A nuclear rotor with a frozen quasiparticle at spin 61/2: bounds from sums of squares

A rigid core with rotational constants a_k = 2, 1, 6 carries a fixed angular momentum j = (0, 0, 13/2). Its energy is Σ a_k (S_k − j_k)², less the constant 253.5. On the 62 states of S = 61/2, with [S_x, S_y] = iS_z,
H = 2 S_x² + S_y² + 6 S_z² − 78 S_z.
Bound the lowest eigenvalue E.

Bounds are rounded outwards (lower ones down, upper ones up). Gaps and percentages come from the printed numbers, unless stated otherwise.

A coherent state along the unit vector n has ⟨S_x²⟩ = 915 n_x² + 15.25, so ⟨H⟩ = 1830 n_x² + 915 n_y² + 5490 n_z² − 2379 n_z + 137.25. At n = (0, √0.9324, 0.26), E ≤ 743.0. At the unrounded minimum the curvatures of ⟨H⟩/S are 60.00 and 279.7, so harmonic fluctuations would lower its 742.98 by (√279.7 − √60.00)²/4, to 722.83 (uncertified). With m the projection on the unrounded best n, the states m = 59/2 and 57/2 lie 170 and 335 above m = 61/2, and |⟨61/2|H|57/2⟩| ≈ 78.3. Mixing m ≥ 57/2 gives E ≤ 725.52, m ≥ 53/2 gives E ≤ 722.70, m ≥ 45/2 gives E ≤ 722.12 and m ≥ 29/2 gives E ≤ 722.09.

Berezin–Lieb. H is an integral over coherent-state projectors, which resolve the identity, of a function found by S_x → 31.5 n_x and S_x² → 31.5·32 n_x² − 15.75. So E is at least that function's minimum on the sphere. The function is 2016 n_x² + 1008 n_y² + 6048 n_z² − 2457 n_z − 141.75. Adding −1008 (n² − 1) and completing squares, E ≥ −141.75 + 1008 − 1228.5²/5040 ≥ 566.8.

Real squares. Adding −1 times the Casimir S_x² + S_y² + S_z² = 960.75 gives H − 960.75 = S_x² + 5 S_z² − 78 S_z. Completing each square, E ≥ 960.75 − 39²/5 ≥ 656.5. Equality would need the sharp values S_x = 0 and S_z = 7.8, against ΔS_x ΔS_y ≥ |⟨S_z⟩|/2 = 3.9. Complex squares A†A, with A linear in the spin, could also use the commutators, but here the best of them give only 656.56.

Diagonalization gives E ≤ 722.0882, which is about 20.9 below the best coherent state's 742.98. Gaps are shares of that 20.9. The harmonic estimate is too high by 3.5%. The best sums of squares of polynomials of degree d in the spin give these bounds, beside the (uncertified) moments of their dual solutions. Each row has its own certificate, which isn't printed.
d | operators | E ≥ | gap | ⟨S_x²⟩ | ⟨S_y²⟩ | ⟨S_z²⟩ | ⟨S_z⟩ | time
1 | 4 | 656.5669 | 313% | 0.02 | 899.90 | 60.83 | 7.80 | 20 ms
2 | 9 | 721.4229 | 3.2% | 33.93 | 858.93 | 67.90 | 7.86 | 50 ms
3 | 16 | 722.0866 | 0.0077% | 33.28 | 859.26 | 68.21 | 7.86 | 0.1 s
exact | – | 722.0881 | – | 33.28 | 859.26 | 68.21 | 7.86 | –

For other spins, with the linear terms multiplied by S/30.5, the energy, that scale and each method's gap are below. The row S = 61/2 uses the figures above, and the others unrounded ones.
S | E ≤ | scale | Berezin–Lieb | real squares | d = 1 | d = 2
15/2 | 61.1 | 5.47 | 735% | 288% | 287% | 13%
15 | 198.5 | 10.4 | 744% | 306% | 306% | 6.6%
61/2 | 722.1 | 20.9 | 743% | 314% | 313% | 3.2%
61 | 2696.7 | 41.5 | 742% | 317% | 317% | 1.6%